10 repelling beads joined by 11 springs

Classical beads a to j move in three dimensions. Each of the springs ab, ad, bc, cd, ce, ef, fg, gh, gj, hi, ij has the energy r²/2, and each of the 45 pairs of beads adds 1/r², r being their distance. Springs can cross. Enclose the lowest energy E₀.

Bounds are rounded outwards (lower ones down, upper ones up), the best c down, and energies in other dimensions up. Gaps come from the printed bounds.

For any w > 0, 1/r² ≥ m(w) − wr²/2 with m = √(2w), and equality at w = 2/r⁴. Giving each pair a weight w leaves Σ m(w) plus a quadratic form in the positions, with the matrix Ω = L − L(w), where L is the springs' graph Laplacian and L(w) that of the weights. So Ω ⪰ 0 proves E₀ ≥ Σ m(w).

Equal weights. The degrees are 2, 2, 3, 2, 2, 2, 3, 2, 2, 2, and det(λ − L) = λ(λ − 2)³(λ³ − 8λ² + 16λ − 2)(λ³ − 8λ² + 18λ − 10). Its lowest nonzero root, 0.1338, must cover the eigenvalue 10w of L(w), so w = 0.01338 and E₀ ≥ 7.36.

Paths. There are 11, 10, 7, 6, 6, 4, 1 pairs at graph distances D = 1, 2, 3, 4, 5, 6, 7. Try w = c/D⁴. By Cauchy–Schwarz a pair's r² is at most D times the sum of r² along a shortest path, so it loads each spring there by c/D³, shared equally among such paths. The loads, divided by c, are
ce fg: 1 + 3/8 + 4/27 + 5/64 + 6/125 + 4/216 + 1/343 = 1.6707
ef: 1 + 2/8 + 5/27 + 6/64 + 6/125 + 4/216 + 1/343 = 1.5984
bc cd gh gj: 1 + 2/8 + (3/2)/27 + (3/2)/64 + (5/2)/125 + 2/216 + (1/2)/343 = 1.3597
ab ad hi ij: 1 + 1/8 + (1/2)/27 + (1/2)/64 + (1/2)/125 + 1/216 + (1/2)/343 = 1.1614
Loads up to 1 keep Ω ⪰ 0, so c ≈ 0.599. The unrounded c gives m ≈ 1.0941, 0.2735, 0.1216, 0.0684, 0.0438, 0.0304, 0.0223 and E₀ ≥ 16.43. Testing Ω directly allows c = 0.6599, for 17.26.

Free weights. E is convex in the Gram matrix of the beads, so its minimum in 9 dimensions is easy to find, and its unrounded distances give the best w, here rounded down.
pairs | D | r | w | m
ab ad hi ij | 1 | 1.256 | 0.803 | 1.2673
bc cd gh gj | 1 | 1.328 | 0.643 | 1.1340
ce fg | 1 | 1.383 | 0.546 | 1.0450
ef | 1 | 1.348 | 0.605 | 1.1000
ac gi | 2 | 1.954 | 0.137 | 0.5235
bd hj | 2 | 1.690 | 0.245 | 0.7000
be de fh fj | 2 | 2.552 | 0.0471 | 0.3069
cf eg | 2 | 2.731 | 0.0359 | 0.2680
ae fi | 3 | 3.337 | 0.0161 | 0.1794
bf df eh ej | 3 | 3.850 | 0.0091 | 0.1349
cg | 3 | 4.114 | 0.00698 | 0.1182
af ei | 4 | 4.685 | 0.00415 | 0.0911
bg ch cj dg | 4 | 5.208 | 0.00271 | 0.0736
ag ci | 5 | 6.068 | 0.00147 | 0.0542
bh bj dh dj | 5 | 6.278 | 0.00128 | 0.0506
ah aj bi di | 6 | 7.143 | 0.000768 | 0.0392
ai | 7 | 8.022 | 0.000482 | 0.0310
Ω has the diagonal 0.233, 0.247, 0.981, 0.247, 0.68, 0.68, 0.981, 0.247, 0.233, 0.247, and exact elimination finds only the positive pivots 0.233, 0.08, 0.176, 0.003, 0.170, 0.167, 0.193, 0.005, 0.003. So E₀ ≥ 18.9976. Weights of 14 digits (0.01 s) give 19.007047, and with the best of 150 descents in 3D,
19.007047 ≤ E₀ ≤ 19.007048.

Relative to the upper bound, the gap is 61% with equal weights, 14% with paths, 9.2% with the best c and under 0.0001% with free weights. The relaxed optimum spans 3 dimensions (numerically), with Σx² = 79.5, 1.43, 1.43 along its principal axes. The best energies found in 1D (24.5411) and in 2D (19.0072) obey the same bound.